N-representability conditions along a potential curve: starting from 5 electrons in 4 orbitals of the radical C[CH]S with its C1–H6 bond stretched to 1.25 Å

We compare three geometries.
A. The radical C₂H₅S (SMILES C[CH]S, with its heavy atoms numbered from the left), with its C1–H6 bond stretched from 1.09 to 1.25 Å.
B. The radical C₂H₅S, with its C1–H6 bond stretched from 1.09 to 1.65 Å.
C. The radical C₂H₅S, with its C1–H6 bond stretched from 1.09 to 2.35 Å.

We keep 5 electrons in 4 atom-centred combinations of ROHF/6-31G* orbitals of the doublet, and freeze the other 28. They are 1 = sp(C1→H6), 2 = s(H6), 3 = p(S), 4 = p(C2). At C, 1 = p(C1→H6).

H = Σ h_pq E_pq + ½ Σ (pq|rs)(E_pq E_rs − δ_qr E_ps), where E_pq = a_p†a_q + b_p†b_q, and a and b annihilate up and down electrons. Our bounds are for this finite model, defined by these rounded integrals, with h_pq = h_qp, (pq|rs) = (qp|rs) = (rs|pq) and all others zero. All energies are in millihartree. H leaves out the nuclear repulsion and the frozen electrons' energy, which change with the geometry, so only the gaps can be compared between geometries. Each integral is given at A/B/C.
h11 = −1569/−1443/−1299, h22 = −1435/−1349/−1198, h33 = −1440/−1432/−1415, h44 = −1443/−1417/−1376, h12 = −336/−182/−75, h13 = −4/−4/−5, h14 = 38/39/43, h23 = 1/0/−1, h24 = −2/1/−1, h34 = −90/−91/−90
(11|11) = 756/678/607, (11|22) = 450/363/268, (11|33) = 181/181/180, (11|44) = 297/294/293, (22|22) = 776/690/599, (22|33) = 168/162/149, (22|44) = 220/200/171, (33|33) = 467/467/468, (33|44) = 261/262/263, (44|44) = 559/560/562
(12|12) = 12/10/8, (14|14) = 2/2/2, (24|24) = 0/0/1, (34|34) = 4/4/4
(11|12) = −3/−13/−18, (11|13) = −3/−3/−2, (11|14) = 8/7/6, (11|23) = 0/1/1, (11|24) = 0/−2/−2, (22|12) = 14/−2/−10, (22|13) = −1/−1/−1, (22|14) = 4/3/4, (22|23) = 1/2/2, (22|24) = −2/−5/−7, (22|34) = 1/1/1, (33|12) = 1/1/0, (33|13) = −1/−1/−2, (33|23) = 0/0/1, (33|24) = −1/−1/−1, (33|34) = 4/4/4, (44|12) = −4/−5/−7, (44|14) = 1/2/4, (44|23) = 0/0/1, (44|24) = −2/−2/−3, (44|34) = 2/2/2
(12|24) = 0/0/1

We want one set of conditions that bounds the energy E of the lowest doublet well at all three geometries. Which are needed where? The variational 2-RDM (two-electron reduced density matrix) lower bound, or bootstrap, is a semidefinite program. Its unknowns are the one- and two-body moments (expectation values), and it minimizes ⟨H⟩ under conditions that the true state meets. The moments that it finds, the minimizer, need not be those of any state. They can be taken real, and averaged over spin rotations. For an open shell, averaging over rotations makes the program smaller but the bound weaker. We start with the sum rules ⟨N⟩ = 5, ⟨E_pq N⟩ = 5⟨E_pq⟩ and ⟨S²⟩ = ¾, and with ⟨O†O⟩ ≥ 0 for every O that removes two electrons (the P condition), adds two (Q) or moves one (G). At each step we try further conditions, going on to larger ones, up to a limit, if none gains much. We shortlist them by their results, and from that list keep the cheapest that lowers the largest gap at least nine tenths as much as the best.

For orbital 1, say, α1 = a1†a1, β1 = b1†b1, α1′ = 1 − α1, n1 = E11, m1 = 2 − n1, and S1 is its spin. Numbers are computed in floating point unless they are called proved. Proved bounds are rounded outwards. Unproved energies and gains can be off by 1 in their last digit, as we round them so that they add up. Working uses the printed numbers, an expectation value given without working uses the unrounded moments, and a 0 may be a small number rounded.

The upper bounds come from trial states. Their main configurations are given as the number of electrons in each orbital, with their weights rounded down.
At A, the lowest doublet eigenvector is at −5222.456, with 1121 55.7%, 2021 20.2%, 0221 14.8%, 1112 5.1%, 2012 1.6%, 0212 1.5%.
At B, the lowest doublet eigenvector is at −4822.812, with 1121 61.9%, 0221 14.6%, 2021 13.0%, 1112 6.0%, 0212 1.7%, 2012 1.0%.
At C, the lowest doublet eigenvector is at −4443.075, with 1121 71.0%, 0221 10.5%, 1112 6.5%, 2021 5.1%, 2120 1.8%, 0212 1.3%.

Step 1. P, Q and G leave gaps of 0.036, 0.163 and 1.680.

We look at B. We show a few of the moments, rounded, in units of 10⁻⁵. We mostly pick ones that differ a lot from the trial state's, or that a test below depends on.
moment | meaning | trial state | minimizer
S1·S3 | spin correlation of sp(C1→H6) and p(S) | −131 | −220
S1·S4 | spin correlation of sp(C1→H6) and p(C2) | −1668 | −2374
S2·S3 | spin correlation of s(H6) and p(S) | 174 | 253
S2·S4 | spin correlation of s(H6) and p(C2) | 1549 | 2190
E41 | an electron from sp(C1→H6) to p(C2) | −12027 | −12356
E43 | an electron from p(S) to p(C2) | 28836 | 28908
E12E41 | electrons from s(H6) to sp(C1→H6) and from sp(C1→H6) to p(C2) | −12667 | −13475
Against the trial state, the minimizer changes the terms of H that move no electrons by −0.041. Among the others, it saves most on moving an electron from sp(C1→H6) to p(C2) (−0.308), then an electron from p(S) to p(C2) (−0.118).

To find the numbered tests, we scan thousands of simple inequalities at the minimizer, and pick a few that it breaks, favouring short ones with a large estimated gain.

Erdahl's T1 condition is ⟨O†O + OO†⟩ ≥ 0 for any sum O of products of three annihilators. The three-body terms cancel.
(1) This tests the amplitude for moving an electron from s(H6) to p(C2) with the T1 operators u = a1a2b4, v = a1a2b2 and w = a1a2b3, writing (u,v) for ⟨u†v + vu†⟩.
(u,u) = ⟨α1α2β4 + α1′α2′β4′⟩ = ⟨1 − α1 − α2 − β4 + α1α2 + α1β4 + α2β4⟩ = 194
(v,v) = ⟨α1α2β2 + α1′α2′β2′⟩ = ⟨1 − α1 − α2 − β2 + α1α2 + α1β2 + α2β2⟩ = 313
(w,w) = ⟨α1α2β3 + α1′α2′β3′⟩ = ⟨β3′ + α1α2 − α1β3′ − α2β3′⟩ = 543
(u,v) = ⟨−b4†b2 + b4†b2α1 + b4†b2α2⟩ = −240
(u,w) = ⟨−b4†b3 + b4†b3α1 + b4†b3α2⟩ = 214
(v,w) = ⟨−b2†b3 + b2†b3α1 + b2†b3α2⟩ = 83
For O = 2u + v − w, (O,O) = 4(194) + 313 + 543 + 4(−240) − 4(214) − 2(83) = −350, which is impossible. The trial state gives 73.

We look at C. The unit is now 10⁻⁴.
moment | meaning | trial state | minimizer
S1·S4 | spin correlation of p(C1→H6) and p(C2) | −1264 | −1692
S2·S4 | spin correlation of s(H6) and p(C2) | 1000 | 1304
E41 | an electron from p(C1→H6) to p(C2) | −2482 | −2806
E21m1 | an electron from p(C1→H6) to s(H6), times holes in p(C1→H6) | 4251 | 4068
E12E41 | electrons from s(H6) to p(C1→H6) and from p(C1→H6) to p(C2) | −1881 | −2506
Against the trial state, the minimizer changes the terms of H that move no electrons by −0.97. Among the others, it saves most on moving an electron from p(C1→H6) to p(C2) (−3.34).

(2) This tests the amplitude for moving an electron from s(H6) to p(C2) with the T1 operators u = a1a2b2, v = a1b1a2 and w = a1a2b4.
(u,u) = ⟨α1α2β2 + α1′α2′β2′⟩ = ⟨1 − α1 − α2 − β2 + α1α2 + α1β2 + α2β2⟩ = 96
(v,v) = ⟨α1β1α2 + α1′β1′α2′⟩ = ⟨1 − α1 − β1 − α2 + α1β1 + α1α2 + β1α2⟩ = 192
(w,w) = ⟨α1α2β4 + α1′α2′β4′⟩ = ⟨1 − α1 − α2 − β4 + α1α2 + α1β4 + α2β4⟩ = 303
(u,v) = ⟨b2†b1 − b2†b1α1 − b2†b1α2⟩ = −117
(u,w) = ⟨−b4†b2 + b4†b2α1 + b4†b2α2⟩ = −221
(v,w) = ⟨b4†b1 − b4†b1α1 − b4†b1α2⟩ = 25
For O = 2u + v + w, (O,O) = 4(96) + 192 + 303 + 4(−117) + 4(−221) + 2(25) = −423, which is impossible. The trial state gives 93.

T2 is like T1, but for products of a creator followed by two annihilators. Braces limit O to some orbitals. Three sets in braces give the orbitals for each of O's three factors. Doublet or quartet limits O to that spin.
A condition's cost is its number of Lagrange multipliers: one for an equation or inequality, and r(r + 1)/2 for each spin block with r rows, which makes 424 for P, Q and G. Its gain is the rise in the bound when we add it and solve again.
To search for good orbitals for a type of condition, we estimate the gains of many choices at one geometry, solve with up to three of the most promising, and list the best at that geometry. Other candidates may just take the orbitals of a numbered test. In all we solve with 8 conditions, and list 6.
condition | cost | gain at A | gain at B | gain at C | largest gap
quartet T2 on {1,2} | 3 | 0.000 | 0.000 | 0.000 | 1.680
(1) with any coefficients | 6 | 0.003 | 0.024 | 0.611 | 1.069
(2) with any coefficients | 6 | 0.000 | 0.008 | 0.779 | 0.901
T1 on {1}{2}{2,4} | 7 | 0.000 | 0.006 | 0.348 | 1.332
T1 on {1}{1,2}{2,4} | 16 | 0.008 | 0.053 | 0.920 | 0.760
T1 on {1}{2}{2,3,4} | 18 | 0.005 | 0.029 | 0.861 | 0.819
We keep T1 on {1}{1,2}{2,4}, and the gaps become 0.028, 0.110 and 0.760.

Step 2. The largest gap is at C.
moment | meaning | trial state | minimizer
S1·S4 | spin correlation of p(C1→H6) and p(C2) | −1264 | −1432
S2·S4 | spin correlation of s(H6) and p(C2) | 1000 | 1154
E41 | an electron from p(C1→H6) to p(C2) | −2482 | −2653
E43 | an electron from p(S) to p(C2) | 2932 | 2996
E23E42 | electrons from p(S) to s(H6) and from s(H6) to p(C2) | −1016 | −938

(3) This tests the amplitude for moving an electron from p(S) to p(C2) with the T1 operators u = a1a2b4, v = a1a2b3 and w = a1b2a4.
(u,u) = ⟨α1α2β4 + α1′α2′β4′⟩ = ⟨1 − α1 − α2 − β4 + α1α2 + α1β4 + α2β4⟩ = 216
(v,v) = ⟨α1α2β3 + α1′α2′β3′⟩ = ⟨β3′ + α1α2 − α1β3′ − α2β3′⟩ = 259
(w,w) = ⟨α1β2α4 + α1′β2′α4′⟩ = ⟨1 − α1 − β2 − α4 + α1β2 + α1α4 + β2α4⟩ = 2949
(u,v) = ⟨−b4†b3 + b4†b3α1 + b4†b3α2⟩ = 61
(u,w) = ⟨−a2†b4†b2a4⟩ = 769
(v,w) = ⟨−a4†b2†b3a2⟩ = −247
For O = 7u − 3v − 2w, (O,O) = 49(216) + 9(259) + 4(2949) − 42(61) − 28(769) + 12(−247) = −2347, which is impossible. The trial state gives 1602.

We solve with 6 conditions, and list 4.
condition | cost | gain at A | gain at B | gain at C | largest gap
quartet T2 on {1,2} | 3 | 0.000 | 0.000 | 0.000 | 0.760
T1 on {1}{2}{3,4} | 13 | 0.003 | 0.014 | 0.269 | 0.491
(3) for every choice of orbitals | 24 | 0.000 | 0.000 | 0.132 | 0.628
doublet T2 on {4}†{1,4}{2,4} | 28 | 0.000 | 0.000 | 0.042 | 0.718
We keep T1 on {1}{2}{3,4}, and the gaps become 0.025, 0.096 and 0.491.

Step 3. The largest gap is at C.
moment | meaning | trial state | minimizer
S1·S4 | spin correlation of p(C1→H6) and p(C2) | −1264 | −1335
S2·S4 | spin correlation of s(H6) and p(C2) | 1000 | 1046
E41 | an electron from p(C1→H6) to p(C2) | −2482 | −2584
E23n2 | an electron from p(S) to s(H6), times electrons in s(H6) | 37 | 91
E12E41 | electrons from s(H6) to p(C1→H6) and from p(C1→H6) to p(C2) | −1881 | −2085

(4) This tests the amplitude for moving an electron from s(H6) to p(C2) with the T1 operators u = a1a2b2, v = a1a2b4 and w = a1a2b3.
(u,u) = ⟨α1α2β2 + α1′α2′β2′⟩ = ⟨1 − α1 − α2 − β2 + α1α2 + α1β2 + α2β2⟩ = 84
(v,v) = ⟨α1α2β4 + α1′α2′β4′⟩ = ⟨1 − α1 − α2 − β4 + α1α2 + α1β4 + α2β4⟩ = 228
(w,w) = ⟨α1α2β3 + α1′α2′β3′⟩ = ⟨β3′ + α1α2 − α1β3′ − α2β3′⟩ = 268
(u,v) = ⟨−b4†b2 + b4†b2α1 + b4†b2α2⟩ = −119
(u,w) = ⟨−b2†b3 + b2†b3α1 + b2†b3α2⟩ = 66
(v,w) = ⟨−b4†b3 + b4†b3α1 + b4†b3α2⟩ = 52
For O = 7u + 4v − 2w, (O,O) = 49(84) + 16(228) + 4(268) + 56(−119) − 28(66) − 16(52) = −508, which is impossible. The trial state gives 925. Mixing in 508/1433 ≈ 35% of the trial state would repair it, so alone it can close at most that much of the gap.

We solve with 7 conditions, and list 4.
condition | cost | gain at A | gain at B | gain at C | largest gap
(4) alone | 1 | 0.000 | 0.000 | 0.026 | 0.465
(4) with any coefficients | 6 | 0.000 | 0.008 | 0.027 | 0.464
T1 on {1,2,4} | 37 | 0.006 | 0.018 | 0.143 | 0.348
T1 on {1}{2,3,4}{1,2,3,4} | 84 | 0.010 | 0.040 | 0.313 | 0.178
We keep T1 on {1}{2,3,4}{1,2,3,4}, and the gaps become 0.015, 0.056 and 0.178.

T2′ extends T2 by letting each of its two squares add its own single annihilators, on any of the same orbitals, to O.
The non-parallelity error, the largest gap less the smallest, has gone from 1.644 to 0.163. For comparison, P, Q and G would leave 0.006, 0.028 and 0.077 with all of T1 at a cost of 220, or 0.000, 0.000 and 0.000 with all of T2′ at a cost of 2928.

For the member of the multiplet with Sz = S, which S₊ annihilates, instead of the average over rotations, P, Q and G alone would cost 1156 and leave an energy gap of 0.004 at A, 0.011 at B and 0.000 at C.

For the conditions that we kept, the Lagrange multipliers write H as a constant plus terms with nonnegative expectation values (a sum-of-squares certificate, too long to print). Rounding them and the trial states, checking in exact arithmetic and rounding the result outwards proves −5222.471 ≤ E(A) ≤ −5222.455, −4822.868 ≤ E(B) ≤ −4822.811 and −4443.254 ≤ E(C) ≤ −4443.075.
Evaluating the certificate in the trial state shows where the remaining gap at C is, rounded so as to add up: 0.003 in P, 0.043 in Q, 0.105 in G and 0.027 in T1 on {1}{2,3,4}{1,2,3,4}. The other conditions have under 0.001 each.